N-representability conditions along a potential curve: starting from 5 electrons in 5 orbitals of the radical C=C([NH])OO

We compare three geometries.
A. The radical C₂H₄NO₂ (SMILES C=C([NH])OO, with its heavy atoms numbered from the left). Bond lengths in Å: C2–N 1.30; N–H8 1.01.
B. The radical C₂H₄NO₂, with its N–H8 bond stretched from 1.01 to 1.35 Å. Bond lengths in Å: C2–N 1.30.
C. The radical C₂H₄NO₂, with its N–H8 bond stretched from 1.01 to 2.35 Å. Bond lengths in Å: C2–N 1.30.

We keep 5 electrons in 5 atom-centred combinations of ROHF/6-31G orbitals of the doublet, and freeze the other 34. They are 1 = sp(N→H8), 2 = s(H8), 3 = p(C2), 4 = p(N), 5 = p(C1). At C, 1 = p(N→H8), 3 = pz(C2), 4 = pz(N) and 5 = pz(C1).

H = Σ h_pq E_pq + ½ Σ (pq|rs)(E_pq E_rs − δ_qr E_ps), where E_pq = a_p†a_q + b_p†b_q, and a and b annihilate up and down electrons. Our bounds are for this finite model, defined by these rounded integrals, with h_pq = h_qp, (pq|rs) = (qp|rs) = (rs|pq) and all others zero. All energies are in millihartree. H leaves out the nuclear repulsion and the frozen electrons' energy, which change with the geometry, so only the gaps can be compared between geometries. Each integral is given at A/B/C.
h11 = −2555/−2328/−1989, h22 = −1814/−1671/−1301, h33 = −1613/−1600/−1549, h44 = −2202/−2100/−1941, h55 = −1301/−1298/−1271, h12 = −455/−236/−39, h34 = −160/−164/−166, h35 = −116/−117/−117, h45 = −6/−3/1
(11|11) = 940/825/681, (11|22) = 525/422/255, (11|33) = 336/338/335, (11|44) = 691/657/614, (11|55) = 206/208/208, (22|22) = 801/732/605, (22|33) = 244/223/175, (22|44) = 397/338/226, (22|55) = 192/185/159, (33|33) = 633/634/636, (33|44) = 345/345/346, (33|55) = 314/314/315, (44|44) = 678/682/692, (44|55) = 203/203/203, (55|55) = 585/586/587
(12|12) = 16/11/6, (13|13) = 2/2/2, (14|14) = 71/55/36, (23|23) = 0/0/1, (24|24) = 5/3/1, (34|34) = 6/6/5, (35|35) = 4/4/4, (45|45) = 1/1/1
(11|12) = −5/−18/−23, (11|34) = −10/−7/−3, (11|35) = −5/−5/−5, (11|45) = 12/10/8, (22|12) = 31/6/−19, (22|34) = 2/2/2, (22|35) = −1/0/0, (22|45) = 4/3/2, (33|12) = −1/−1/−1, (33|34) = −8/−8/−8, (33|35) = −7/−7/−7, (33|45) = 2/2/2, (44|12) = −14/−20/−22, (44|34) = −4/−4/−4, (44|35) = −6/−6/−5, (44|45) = 10/9/9, (55|12) = 2/3/2, (55|34) = −4/−4/−4, (55|35) = −6/−5/−5, (55|45) = 6/6/6
(12|34) = 2/2/1, (12|45) = −1/−1/−1, (13|14) = −5/−2/0, (13|23) = 0/0/1, (14|15) = 2/1/1, (14|23) = 2/1/1, (14|24) = 4/0/−2, (34|45) = −1/−1/−1

We want one set of conditions that bounds the energy E of the lowest doublet well at all three geometries. Which are needed where? The variational 2-RDM (two-electron reduced density matrix) lower bound, or bootstrap, is a semidefinite program. Its unknowns are the one- and two-body moments (expectation values), and it minimizes ⟨H⟩ under conditions that the true state meets. The moments that it finds, the minimizer, need not be those of any state. They can be taken real, and averaged over spin rotations and the changes of orbitals' signs that leave H unchanged. For an open shell, averaging over rotations makes the program smaller but the bound weaker. We start with the sum rules ⟨N⟩ = 5, ⟨E_pq N⟩ = 5⟨E_pq⟩ and ⟨S²⟩ = ¾, and with ⟨O†O⟩ ≥ 0 for every O that removes two electrons (the P condition), adds two (Q) or moves one (G). At each step we try further conditions, going on to larger ones, up to a limit, if none gains much. We shortlist them by their results, and from that list keep the cheapest that lowers the largest gap at least two thirds as much as the best.

For orbital 1, say, α1 = a1†a1, β1 = b1†b1, α1′ = 1 − α1, n1 = E11, q1 = n1 − 1, and S1 is its spin. Numbers are computed in floating point unless they are called proved. Proved bounds are rounded outwards. Unproved energies and gains can be off by 1 in their last digit, as we round them so that they add up. Working uses the printed numbers, an expectation value given without working uses the unrounded moments, and a 0 may be a small number rounded.

The upper bounds come from trial states. Their main configurations are given as the number of electrons in each orbital, with their weights rounded down.
At A, the lowest doublet eigenvector is at −7158.277, with 11111 31.5%, 20111 20.5%, 11021 13.2%, 20021 6.9%, 02111 5.5%, 11201 3.0%.
At B, the lowest doublet eigenvector is at −6476.788, with 11111 36.1%, 20111 16.8%, 11021 14.4%, 20021 5.0%, 02111 4.9%, 11201 3.6%.
At C, the lowest doublet eigenvector is at −5586.735, with 11111 51.5%, 11021 18.6%, 11201 5.3%, 20111 4.8%, 11210 4.7%, 11012 3.1%.

Step 1. P, Q and G leave gaps of 4.698, 6.126 and 11.141.

We look at A. We show a few of the moments, rounded, in units of 10⁻⁴. We mostly pick ones that differ a lot from the trial state's, or that a test below depends on.
moment | meaning | trial state | minimizer
S1·S2 | spin correlation of sp(N→H8) and s(H8) | −4123 | −4155
S1·S4 | spin correlation of sp(N→H8) and p(N) | 157 | 267
S2·S4 | spin correlation of s(H8) and p(N) | −167 | −268
S2·S5 | spin correlation of s(H8) and p(C1) | −46 | 40
S3·S5 | spin correlation of p(C2) and p(C1) | −1606 | −1828
E53 | an electron from p(C2) to p(C1) | 4387 | 4511
E41² | a pair from sp(N→H8) to p(N) | −52 | −160
Against the trial state, the minimizer changes the terms of H that move no electrons by −6.69. Among the others, it saves most on moving an electron from p(C2) to p(C1) (−3.34).

To find the numbered tests, we scan thousands of simple inequalities at the minimizer, and pick a few that it breaks, favouring short ones with a large estimated gain.

(1) X = α1 + α2 + β5 − β1 − β2 takes integer values, so X(X − 1) ≥ 0.
⟨½X(X − 1)⟩ = ⟨β1 + β2 − α1β1 + α1α2 − β1α2 − α1β2 + β1β2 + α1β5 − β1β5 − α2β2 + α2β5 − β2β5⟩ = 6201 + 3798 − 3430 + 2 − 2772 − 2772 + 2 + 2973 − 3000 − 1023 + 1773 − 1799 = −47, which is impossible. The trial state gives 11.5.

We look at B.
moment | meaning | trial state | minimizer
S2·S5 | spin correlation of s(H8) and p(C1) | −89 | 46
S3·S4 | spin correlation of p(C2) and p(N) | −3851 | −3911
S3·S5 | spin correlation of p(C2) and p(C1) | −1634 | −1932
E53 | an electron from p(C2) to p(C1) | 4423 | 4577
E41² | a pair from sp(N→H8) to p(N) | −57 | −173
Against the trial state, the minimizer changes the terms of H that move no electrons by −8.59. Among the others, it saves most on moving an electron from p(C2) to p(C1) (−4.13).

(2) X = α3 + α4 + α5 − 1 takes integer values, so X(X − 1) ≥ 0.
⟨½X(X − 1)⟩ = ⟨1 − α3 − α4 − α5 + α3α4 + α3α5 + α4α5⟩ = 10000 − 4279 − 5955 − 4763 + 630 + 1159 + 3143 = −65, which is impossible. The trial state gives 3.4.

We look at C.
moment | meaning | trial state | minimizer
S2·S5 | spin correlation of s(H8) and pz(C1) | −663 | −256
S3·S5 | spin correlation of pz(C2) and pz(C1) | −1687 | −2228
S4·S5 | spin correlation of pz(N) and pz(C1) | 1163 | 922
E53 | an electron from pz(C2) to pz(C1) | 4439 | 4776
E41² | a pair from p(N→H8) to pz(N) | −34 | −174
Against the trial state, the minimizer changes the terms of H that move no electrons by −11.77. Among the others, it saves most on moving an electron from pz(C2) to pz(C1) (−8.85).

Erdahl's T2 condition is ⟨O†O + OO†⟩ ≥ 0 for any sum O of products of a creator followed by two annihilators. The three-body terms cancel.
(3) This tests the amplitude for moving an electron from pz(N) to pz(C1) with the T2 operators u = b3†a3a5, v = b4†a4a5 and w = b5†a4a5, writing (u,v) for ⟨u†v + vu†⟩.
(u,u) = ⟨α3β3′α5 + α3′β3α5′⟩ = ⟨β3 − α3β3 + α3α5 − β3α5⟩ = 4309 − 1070 + 1038 − 2524 = 1753
(v,v) = ⟨α4β4′α5 + α4′β4α5′⟩ = ⟨β4 − α4β4 + α4α5 − β4α5⟩ = 5875 − 2409 + 2998 − 2384 = 4080
(w,w) = ⟨α4α5β5′ + α4′α5′β5⟩ = ⟨β5 + α4α5 − α4β5 − α5β5⟩ = 4717 + 2998 − 2384 − 407 = 4924
(u,v) = ⟨−a3†b4†b3a4⟩ = −2639
(u,w) = ⟨−a3†b5†b3a4⟩ = −912
(v,w) = ⟨b5†b4 − b5†b4α4 − b5†b4α5⟩ = 81 − 251 − 495 = −665
For O = 3u + 2v + w, (O,O) = 9(1753) + 4(4080) + 4924 + 12(−2639) + 6(−912) + 4(−665) = −2779, which is impossible. The trial state gives 1416.

(4) X = α1 + α2 + β3 + β4 + β5 − 2 takes integer values, so X(X − 1) ≥ 0.
⟨½X(X − 1)⟩ = ⟨3 − 2 α1 − 2 α2 − 2 β3 − 2 β4 − 2 β5 + α1α2 + α1β3 + α1β4 + α1β5 + α2β3 + α2β4 + α2β5 + β3β4 + β3β5 + β4β5⟩ = 30000 − 2(5171) − 2(4928) − 2(4309) − 2(5875) − 2(4717) + 99 + 2437 + 2654 + 2250 + 1979 + 3129 + 2369 + 624 + 1038 + 2998 = −423, which is impossible. The trial state gives 127. Mixing in 423/550 ≈ 77% of the trial state would repair it, so alone it can close at most that much of the gap.

T1 is like T2, but for products of three annihilators. T2′ extends T2 by letting each of its two squares add its own single annihilators, on any of the same orbitals, to O. Braces limit O to some orbitals. Three sets in braces give the orbitals for each of O's three factors. We can ask that a few orbitals have a positive reduced density matrix, with only the electron numbers and spins that the other orbitals can complete. Its higher moments are new unknowns, shared with any other condition on those orbitals.
A condition's cost is its number of Lagrange multipliers: one for an equation or inequality, and r(r + 1)/2 for each spin block with r rows, which makes 1000 for P, Q and G. Its gain is the rise in the bound when we add it and solve again.
To search for good orbitals for a type of condition, we estimate the gains of many choices at one geometry, solve with up to three of the most promising, and list the best at that geometry. Other candidates may just take the orbitals of a numbered test. In all we solve with 19 conditions, and list 11.
condition | cost | gain at A | gain at B | gain at C | largest gap
(2) alone | 1 | 0.183 | 0.700 | 2.458 | 8.683
(4) alone | 1 | 0.185 | 0.696 | 1.359 | 9.782
(3) with any coefficients | 6 | 0.003 | 0.266 | 1.790 | 9.351
(1) for every choice of orbitals | 30 | 0.219 | 0.377 | 0.099 | 11.042
T1 on {3,4,5} | 37 | 1.811 | 2.265 | 3.931 | 7.210
(3) for every choice of orbitals | 60 | 0.000 | 0.159 | 1.607 | 9.534
T2′ on {1,2} | 81 | 0.000 | 0.000 | 0.000 | 11.141
density matrix of {1,2,5} | 103 | 0.283 | 0.503 | 0.918 | 10.223
density matrix of {3,4,5} | 103 | 1.875 | 2.370 | 4.388 | 6.753
T2′ on {3,4,5}†{5}{3,4} | 192 | 0.228 | 0.676 | 2.355 | 8.786
T1 on {2,3,4,5} | 220 | 1.901 | 2.332 | 4.084 | 7.057
We keep T1 on {3,4,5}, and the gaps become 2.887, 3.861 and 7.210.

Step 2. The largest gap is at C.
moment | meaning | trial state | minimizer
q2q4 | excess electrons in s(H8) times excess electrons in pz(N) | 148 | 292
S1·S2 | spin correlation of p(N→H8) and s(H8) | −6348 | −6395
S1·S3 | spin correlation of p(N→H8) and pz(C2) | −420 | −586
S1·S4 | spin correlation of p(N→H8) and pz(N) | 611 | 927
E53 | an electron from pz(C2) to pz(C1) | 4439 | 4631

(5) X = α1 + α2 + α3 − 1 takes integer values, so X(X − 1) ≥ 0.
⟨½X(X − 1)⟩ = ⟨1 − α1 − α2 − α3 + α1α2 + α1α3 + α2α3⟩ = 10000 − 5137 − 4918 − 4313 + 74 + 2048 + 2228 = −18, which is impossible. The trial state gives 49.

(6) This tests the amplitude for moving two electrons from p(N→H8) and pz(C2) to s(H8) and pz(N) with the T2 operators u = a4†a1a2, v = b3†a2b2 and w = b4†b1a2.
(u,u) = ⟨α1α2α4′ + α1′α2′α4⟩ = ⟨α4 + α1α2 − α1α4 − α2α4⟩ = 5907 + 74 − 3249 − 2693 = 39
(v,v) = ⟨α2β2β3′ + α2′β2′β3⟩ = ⟨β3 + α2β2 − α2β3 − β2β3⟩ = 4313 + 563 − 1960 − 2228 = 688
(w,w) = ⟨β1α2β4′ + β1′α2′β4⟩ = ⟨β4 + β1α2 − β1β4 − α2β4⟩ = 5907 + 4338 − 3249 − 3278 = 3718
(u,v) = ⟨−a4†b2†b3a1⟩ = −127
(u,w) = ⟨a1†b4†b1a4⟩ = −618
(v,w) = ⟨b2†b4†b3b1⟩ = 1515
For O = 5u − 3v + 2w, (O,O) = 25(39) + 9(688) + 4(3718) − 30(−127) + 20(−618) − 12(1515) = −4691, which is impossible. The trial state gives 1353. So alone it can close at most 4691/6044 ≈ 78% of the gap.

Doublet or quartet limits O to that spin.
We solve with 26 conditions, and list 11. From a long list like this one we also drop some at random, but never the best of all at that geometry.
condition | cost | gain at A | gain at B | gain at C | largest gap
(6) alone | 1 | 0.000 | 0.000 | 0.654 | 6.556
(5) for every choice of orbitals | 10 | 0.096 | 0.024 | 0.034 | 7.176
T2′ on {4}†{1}{1,2} | 46 | 0.285 | 0.326 | 0.248 | 6.962
T2′ on {1,2} | 81 | 0.000 | 0.000 | 0.000 | 7.210
T2′ on {1,2}†{4}{1,2} | 115 | 1.028 | 0.829 | 0.311 | 6.899
(6) for every choice of orbitals | 120 | 0.000 | 0.000 | 0.654 | 6.556
T2′ on {3,4,5}†{2}{1,2} | 196 | 1.121 | 1.091 | 1.094 | 6.116
quartet T2 on {1,4}†{1,3,4,5}{2,3,4,5} | 210 | 0.895 | 0.887 | 0.608 | 6.602
T1 on {1,2,3,4} | 220 | 1.471 | 1.467 | 1.699 | 5.511
T2′ on {1,2,4} | 606 | 1.641 | 1.583 | 0.965 | 6.245
T2 on {1,3,4,5}†{1,2}{1,2,4} | 606 | 1.646 | 1.536 | 1.507 | 5.703
We keep T1 on {1,2,3,4}, and the gaps become 1.416, 2.394 and 5.511.

Step 3. The largest gap is at C.
moment | meaning | trial state | minimizer
S1·S4 | spin correlation of p(N→H8) and pz(N) | 611 | 842
S2·S4 | spin correlation of s(H8) and pz(N) | −733 | −1041
S2·S5 | spin correlation of s(H8) and pz(C1) | −663 | −302
E53 | an electron from pz(C2) to pz(C1) | 4439 | 4644
E41² | a pair from p(N→H8) to pz(N) | −34 | −152

We solve with 17 conditions, and list 8.
condition | cost | gain at A | gain at B | gain at C | largest gap
T2′ on {1,2} | 81 | 0.000 | 0.000 | 0.000 | 5.511
T2 on {1,2}†{4,5}{3,4,5} | 157 | 0.032 | 0.133 | 0.565 | 4.946
T1 on {1,2,4,5} | 220 | 0.196 | 0.114 | 0.176 | 5.335
T2′ on {1,2}†{4,5}{3,4,5} | 372 | 0.033 | 0.136 | 0.565 | 4.946
quartet T2 on {1,2,3,4,5}†{1,3,4}{2,3,4} | 465 | 0.221 | 0.190 | 0.098 | 5.413
T2′ on {3,4,5} | 606 | 0.094 | 0.100 | 0.205 | 5.306
all of T1 | 875 | 0.838 | 1.175 | 2.833 | 2.678
T2′ on {3,4,5}†{1,2}{3,4,5} | 1252 | 0.030 | 0.174 | 1.083 | 4.428
We keep all of T1, and the gaps become 0.578, 1.219 and 2.678.

Step 4. The largest gap is at C.
moment | meaning | trial state | minimizer
S1·S4 | spin correlation of p(N→H8) and pz(N) | 611 | 703
S2·S4 | spin correlation of s(H8) and pz(N) | −733 | −825
S2·S5 | spin correlation of s(H8) and pz(C1) | −663 | −578
E21 | an electron from p(N→H8) to s(H8) | 6558 | 6544
E53 | an electron from pz(C2) to pz(C1) | 4439 | 4479

We solve with 12 conditions, and list 6.
condition | cost | gain at A | gain at B | gain at C | largest gap
T2′ on {3,4,5} | 606 | 0.000 | 0.007 | 0.012 | 2.666
quartet T2 | 1275 | 0.055 | 0.263 | 0.382 | 2.296
T2′ on {1,2,4,5}†{3,4}{1,2,3,5} | 2891 | 0.184 | 0.486 | 0.830 | 1.848
T2′ on {1,3,4,5} | 2928 | 0.219 | 0.527 | 0.873 | 1.805
T2′ on {1,2,3,4,5}†{1,3,4}{1,2,3,5} | 7140 | 0.427 | 0.857 | 1.645 | 1.033
all of T2 | 9150 | 0.298 | 0.602 | 0.968 | 1.710
We keep T2′ on {1,2,3,4,5}†{1,3,4}{1,2,3,5}, and the gaps become 0.151, 0.362 and 1.033.

The non-parallelity error, the largest gap less the smallest, has gone from 6.443 to 0.882. For comparison, P, Q and G would leave 0.578, 1.219 and 2.678 with all of T1 at a cost of 875, or 0.084, 0.244 and 0.731 with all of T2′ at a cost of 10455.

For the member of the multiplet with Sz = S, which S₊ annihilates, instead of the average over rotations, P, Q and G alone would cost 2795 and leave an energy gap of 1.682 at A, 2.345 at B and 5.018 at C.

For the conditions that we kept, the Lagrange multipliers write H as a constant plus terms with nonnegative expectation values (a sum-of-squares certificate, too long to print). Rounding them and the trial states, checking in exact arithmetic and rounding the result outwards proves −7158.428 ≤ E(A) ≤ −7158.276, −6477.151 ≤ E(B) ≤ −6476.788 and −5587.768 ≤ E(C) ≤ −5586.734.
Evaluating the certificate in the trial state shows where the remaining gap at C is, rounded so as to add up: 0.081 in P, 0.031 in Q, 0.306 in G, 0.156 in all of T1 and 0.459 in T2′ on {1,2,3,4,5}†{1,3,4}{1,2,3,5}. The other conditions have under 0.001 each.